Making a bootstrap see the offset charge of a loop of four Josephson junctions

Superconducting islands 1, 2 and 3 and the ground, 0, are joined by the junctions 1–0 (area 2), 1–3, 2–0 and 2–3 (two pairs at a time). A junction of the default area, 1, has capacitance C and Josephson energy 1, in units of e²/2C. H = 4(n − g)ᵀc⁻¹(n − g) + V, where c is the capacitance matrix in units of C, nⱼ = −i ∂/∂φⱼ counts Cooper pairs, with no cut-off, the offset charges are g = (0.5, 0.25, 0), and
  V = −2 cos φ₁ − cos φ₂ − cos(φ₁ − φ₃) − cos(2φ₂ − 2φ₃).
Bound the ground energy E₀.

Bounds, including those on the charging energy, ε and the shift, are rounded outwards (lower ones down, upper ones up). Gaps and percentages come from the printed numbers.

Here c = [3, 0, −1; 0, 2, −1; −1, −1, 2], so the charging energy at g = 0 is (12n₁² + 8n₁n₂ + 16n₁n₃ + 20n₂² + 24n₂n₃ + 24n₃²)/7. With the offsets it is (48n₁² + 32n₁n₂ + 64n₁n₃ + 80n₂² + 96n₂n₃ + 96n₃² − 56n₁ − 56n₂ − 56n₃ + 21)/28. With uⱼ = exp(iφⱼ), n − g has the same commutators as n, so squares alone can't prove more than the ground energy at g = 0. But charges are integers, which makes each of these products P nonnegative:
  n₁(n₁ − 1), n₂(n₂ − 1), n₃(n₃ − 1), (n₁ + n₂)(n₁ + n₂ − 1), (n₁ + n₃)(n₁ + n₃ − 1), (n₂ + n₃)(n₂ + n₃ − 1), (n₁ − n₃)(n₁ − n₃ − 1), (n₁ − n₂)(n₁ − n₂ − 1), (n₂ − n₃)(n₂ − n₃ − 1), (n₁ + n₂ + n₃)(n₁ + n₂ + n₃ − 1)

Subtracting
  0.3n₂(n₂ − 1) + 0.1(n₂ + n₃)(n₂ + n₃ − 1)
leaves the charging energy (240n₁² + 160n₁n₂ + 320n₁n₃ + 344n₂² + 452n₂n₃ + 466n₃² − 280n₁ − 224n₂ − 266n₃ + 105)/140, which is at least 0.0701 for all real n. Its offset can only raise the energy, so E₀ ≥ 0.0701 + min ε, where ε is the local energy of any exp F under (120n₁² + 80n₁n₂ + 160n₁n₃ + 172n₂² + 226n₂n₃ + 233n₃²)/70 + V. Take
  F = 0.62 cos φ₁ + 0.27 cos φ₂ + 0.28 cos(φ₁ − φ₃) + 0.09 cos(2φ₂ − 2φ₃)
  ∂₁F = −0.62 sin φ₁ − 0.28 sin(φ₁ − φ₃)
  ∂₂F = −0.27 sin φ₂ − 0.18 sin(2φ₂ − 2φ₃)
  ∂₃F = 0.28 sin(φ₁ − φ₃) + 0.18 sin(2φ₂ − 2φ₃)
  ε = (−198994 − 328000 cos φ₁ − 117800 cos φ₂ − 34720 cos φ₃ + 115320 cos 2φ₁ + 33480 cos(φ₁ + φ₂) − 79800 cos(φ₁ − φ₃) − 33480 cos(φ₁ − φ₂) + 31347 cos 2φ₂ + 34720 cos(2φ₁ − φ₃) − 27594 cos(φ₁ + φ₂ − φ₃) + 27594 cos(φ₁ − φ₂ − φ₃) − 14337 cos(φ₂ − 2φ₃) + 37828 cos(2φ₁ − 2φ₃) − 20160 cos(φ₁ − 2φ₂ + φ₃) − 27800 cos(2φ₂ − 2φ₃) − 22320 cos(φ₁ + 2φ₂ − 2φ₃) + 22320 cos(φ₁ − 2φ₂ + 2φ₃) + 14337 cos(3φ₂ − 2φ₃) + 20160 cos(φ₁ + 2φ₂ − 3φ₃) + 14499 cos(4φ₂ − 4φ₃))/350000
A sum of squares proves ε ≥ −1.9, so E₀ ≥ −1.8299. On the charge states (0, 0, 0), (0, 0, 1), (0, 1, 0), (1, 0, 0), (1, 1, 0), (2, 0, 0),
  H = [0.75, 0, −0.5, −1, 0, 0; 0, 61/28, 0, −0.5, 0, 0; −0.5, 0, 45/28, 0, −1, 0; −1, −0.5, 0, 13/28, −0.5, −1; 0, 0, −1, −0.5, 69/28, 0; 0, 0, 0, −1, 0, 101/28],
and the vector (0.76, 0.17, 0.27, 1, 0.24, 0.23) gives E₀ ≤ −0.73.

Level L imposes ⟨O†O⟩ ≥ 0 on products of up to L of V's exponentials, or up to L − 1 and one charge, and ⟨O†PO⟩ ≥ 0 on products of up to L − 1. The duals are checked exactly. The gap is the distance to the best upper bound, relative to the shift E₀(g) − E₀(0) ≈ 0.144.

L | free moments | lower bound without P | with P | gap | seconds
1 | 41 | −1.81 | −1.79 | 5.0 | 0.03
2 | 468 | −1.2581 | −1.1250 | 0.33 | 10

A trial state with all |nⱼ| ≤ 9 gives E₀ ≤ −1.077. At g = 0, the last bound without P and a similar trial state put E₀(0) in [−1.2581, −1.2221], so the shift lies in [0.0971, 0.1811]. At level 2 the heaviest term with P is about 0.52 O†PO, with P = n₂(n₂ − 1) and O ≈ 1 − 0.1u₁ − 0.1u₂ − 0.2u₂⁻¹ + 0.2u₁⁻¹ + 0.2u₁u₃⁻¹ − 0.1u₁⁻¹u₃ − 0.1u₂²u₃⁻², rounded to tenths and without any smaller terms.

kept at level 2 (selected cases) | lower bound | part of the full gain
no P | −1.2581 | 0%
only ⟨P⟩ ≥ 0 | −1.2281 | 22.5%
only single islands' P | −1.1450 | 85.0%
only P = n₁(n₁ − 1) | −1.2340 | 18.1%
only P = n₂(n₂ − 1) | −1.1730 | 63.9%
only P = n₃(n₃ − 1) | −1.2581 | 0%
only P = (n₁ + n₂)(n₁ + n₂ − 1) | −1.2563 | 1.4%
only P = (n₁ + n₃)(n₁ + n₃ − 1) | −1.2275 | 23.0%
only P = (n₂ + n₃)(n₂ + n₃ − 1) | −1.1914 | 50.1%
only P = (n₁ + n₂ + n₃)(n₁ + n₂ + n₃ − 1) | −1.2510 | 5.3%
everything | −1.1250 | 100%

The last optimum without P has ⟨n⟩ = g, and its least ⟨P⟩ is ⟨n₂(n₂ − 1)⟩ = −0.098, which no integer charge allows.

As the first offset varies, with the products P shifted to follow it:

g₁ | E₀, from level 2 and a trial state
0 | [−1.157, −1.107]
0.2 | [−1.144, −1.091]
0.4 | [−1.123, −1.076]
0.6 | [−1.135, −1.084]
0.8 | [−1.156, −1.103]